Intensity-dependent Rabi model with a Kerr term: can a converged truncation be trusted?

A doublet (σz = ±1, σ₊ = σ₋† = |↑⟩⟨↓|) couples to an untruncated oscillator a. In units of a's quantum,
H = a†a + 6σz + 0.0001a†²a² + 0.52(a√(a†a) + √(a†a)a†)(σ₊ + σ₋).
Among the states that H connects to |0,↓⟩ (no quanta), the lowest level seems to settle when a few are kept. Is that plateau the sector's ground energy?

Bounds are rounded outwards (lower ones down, upper ones up). Gaps and percentages come from the printed numbers, and the percentage for the plateau is rounded up.

a√(a†a)σ₊ annihilates |0,↓⟩, and √(a†a)a†σ₊ and √(a†a)a†σ₋ alternately generate |0,↓⟩, |1,↑⟩, |2,↓⟩, |3,↑⟩, |4,↓⟩, …. In this chain d(n) = ⟨n|H|n⟩ and β(n) = ⟨n−1|H|n⟩², counting sites from 0.
|2j,↓⟩: d(2j) = 2j − 6 + 0.0001(2j)(2j−1) = 0.0004j² + 1.9998j − 6, β(2j) = 0.2704(2j)².
|2j+1,↑⟩: d(2j+1) = (2j+1) + 6 + 0.0001(2j+1)(2j) = 0.0004j² + 2.0002j + 7, β(2j+1) = 0.2704(2j+1)².
Thus d = −6, 7, −3.9998, 9.0006, −1.9988, 11.002, 0.003, 13.0042, … and β = 0, 0.2704, 1.0816, 2.4336, 4.3264, 6.76, 9.7344, 13.2496, ….

Cut after sites 1, 2, 3, 4, 6 and 8, the chain gives the upper bounds −6.02076682, −6.02165503, −6.02173596, −6.02174282, −6.02174374 and −6.02174375.

Further along, a flat wave of alternating sign has about this energy:
n | (d(n) + d(n+1))/2 | β(n+1) | β(n+2) | mean d minus both √β
2 | 2.5004 | 2.4336 | 4.3264 | −1.14
4 | 4.5016 | 6.76 | 9.7344 | −1.22
10 | 10.51 | 32.7184 | 38.9376 | −1.45
20 | 20.54 | 119.2464 | 130.8736 | −1.82
40 | 40.66 | 454.5424 | 476.9856 | −2.50
100 | 101.5 | 2758.3504 | 2813.2416 | −4.06
200 | 204.5 | 10924.4304 | 11033.4016 | −5.06
400 | 416.5 | 43480.5904 | 43697.7216 | −1.06

For any weight q > 0, a link can lower the energy by at most qψ(n)² + (β/q)ψ(n−1)², by a completed square. So H ≥ diag R, with R(n) = d(n) − q(n) − β(n+1)/q(n+1) and q(0) = 0. The weights q(2j) = 0.5(2j) and q(2j+1) = 0.52(2j+1) give
R(2j) = 0.0004j² + 1.9998j − 6 − 0.5(2j) − 0.52(2j+1) = 0.0004j² − 0.0402j − 6.52,
R(2j+1) = 0.0004j² + 2.0002j + 7 − 0.52(2j+1) − 0.5408(2j+2) = 0.0004j² − 0.1214j + 5.3984.
So the lowest energy is E ≥ R(100) = −7.53.

Now keep up to 223 sites exact. Positive Schur pivots on those sites prove each lower bound. With S = d(0) − E ≈ 0.0217:
last site kept | lower (pivots) | upper (chain cut there) | gap/S | time
27 | −7.53 (tail) | −6.02 | 70 | 6 ms
53 | −7.53 (tail) | −6.02 | 70 | 8 ms
89 | −7.53 (tail) | −6.02 | 70 | 10 ms
130 | −7.44 (tail) | −6.02 | 65 | 20 ms
175 | −6.96 (tail) | −6.02 | 43 | 20 ms
222 | −6.0217437594 | −6.0217437593 | 4.6e-9 | 20 ms
(tail): set by the least R further out.

So the plateau is the lowest level, to within 0.00005% of S. The last trial state peaks on site 0, |0,↓⟩, with ⟨a†a⟩ ≈ 0.00288 and ⟨σz⟩ ≈ −0.996 (uncertified). The first bound is short by 6950% of S.